Torsional levels of nitroethylene

Let φ be the O–N–C–C dihedral angle of nitroethylene (SMILES C=C[N+](=O)[O-]). In cm⁻¹, on 2π-periodic functions,

H = −(d/dφ)F(d/dφ) + V, F = 1.88 + 0.14 cos 2φ,
V = 834 − 892 cos 2φ + 58 cos 4φ.

V was fitted to MP2/def2-TZVPP energies along a relaxed scan (rms error 3 cm⁻¹), and F to the inverse reduced moment of inertia; the rounded numbers define H. Let E₀ < E₁ < … be the levels whose states are even in φ and have period π. Bound the ground level E₀ and the spacings above it, and find what they prove about the shape of nitroethylene. All claims are about this model, not about experiment.

Bounds, including derived ones, the tabulated min U and any figure marked "at least" or "at most", are rounded outwards (lower ones down, upper ones up). Percentages come from the printed numbers.

Between 0° and 90°, V peaks at 90° (1784.0). The well at 0° has V = 0.000 and V″ = 2640.00, so its harmonic quantum is √(2·2.02000·2640.00) = 103.274 and its harmonic ground level 51.637.

For any S(φ), Barta's inequality with exp S gives E₀ ≥ min U, where U = V − (FS′)′ − FS′². A cosine series S makes U a polynomial in cos 2φ, whose minimum is checked by Sturm's theorem.

S = 6.3 cos 2φ gives U ≈ 684.77 − 850.18 cos 2φ + 210.76 cos 4φ + 5.56 cos 6φ, with the minimum 49.96 at 9°.

S = 8.7356 cos 2φ − 0.59422 cos 4φ gives a U with the minima 51.3785 at 0° and 51.3790 at 14°.

S = 9.773976 cos 2φ − 1.012176 cos 4φ + 0.071123 cos 6φ gives a U with the minima 51.43102 at 6° and 51.43106 at 18°.

cosines in S | best min U found | distance to the upper bound 51.434484, relative to the zero-point energy 51.4 | time
1 | 49.9 | 3.0% | 90 ms
2 | 51.378 | 0.11% | 100 ms
3 | 51.4310 | 0.0068% | 200 ms
4 | 51.43420 | 0.00055% | 300 ms

Excited levels need another argument. Keep cos mφ for even m ≤ M. Within the omitted waves H ≥ 1.74m², and only the first 2 of them couple back, so a finite matrix bounds every level from below. That floor passes E₁ only from m ≈ √(256.9/1.74) = 12.2. The upper ends are Ritz values, and the results after this table use M = 30.

M | E₀ | E₁ | time
6 | [−127, 69] | [97, 502] | 4 ms
12 | [49.8, 51.6] | [103, 268] | 7 ms
18 | [51.43437, 51.43455] | [256.81, 256.93] | 6 ms
24 | [51.434483, 51.434484] | [256.900288, 256.900291] | 7 ms
30 | [51.434483, 51.434484] | [256.900289, 256.900290] | 10 ms

In this table Barta's bound with 4 cosines is passed at M = 18. The lowest harmonic level, 51.637, is too high by at least 0.20.

With E₁ in [256.900289, 256.900290], the spacing E₁ − E₀ is 205.46 to 205.47. The same truncation works in the other sectors, where the bounds are subtracted before rounding. Among sin mφ with even m, the lowest level is 102.96 to 102.97 above E₀. Among cos mφ with odd m, the lowest level is at most 5×10⁻¹⁰ above E₀. Among sin mφ with odd m, the lowest level is 102.96 to 102.97 above E₀. E₀ is about 1732.6 below the lowest peak, at 90°.

Gaps and ratios use the printed bounds unless stated. Intermediate decimals and uncertified values are each rounded from full precision.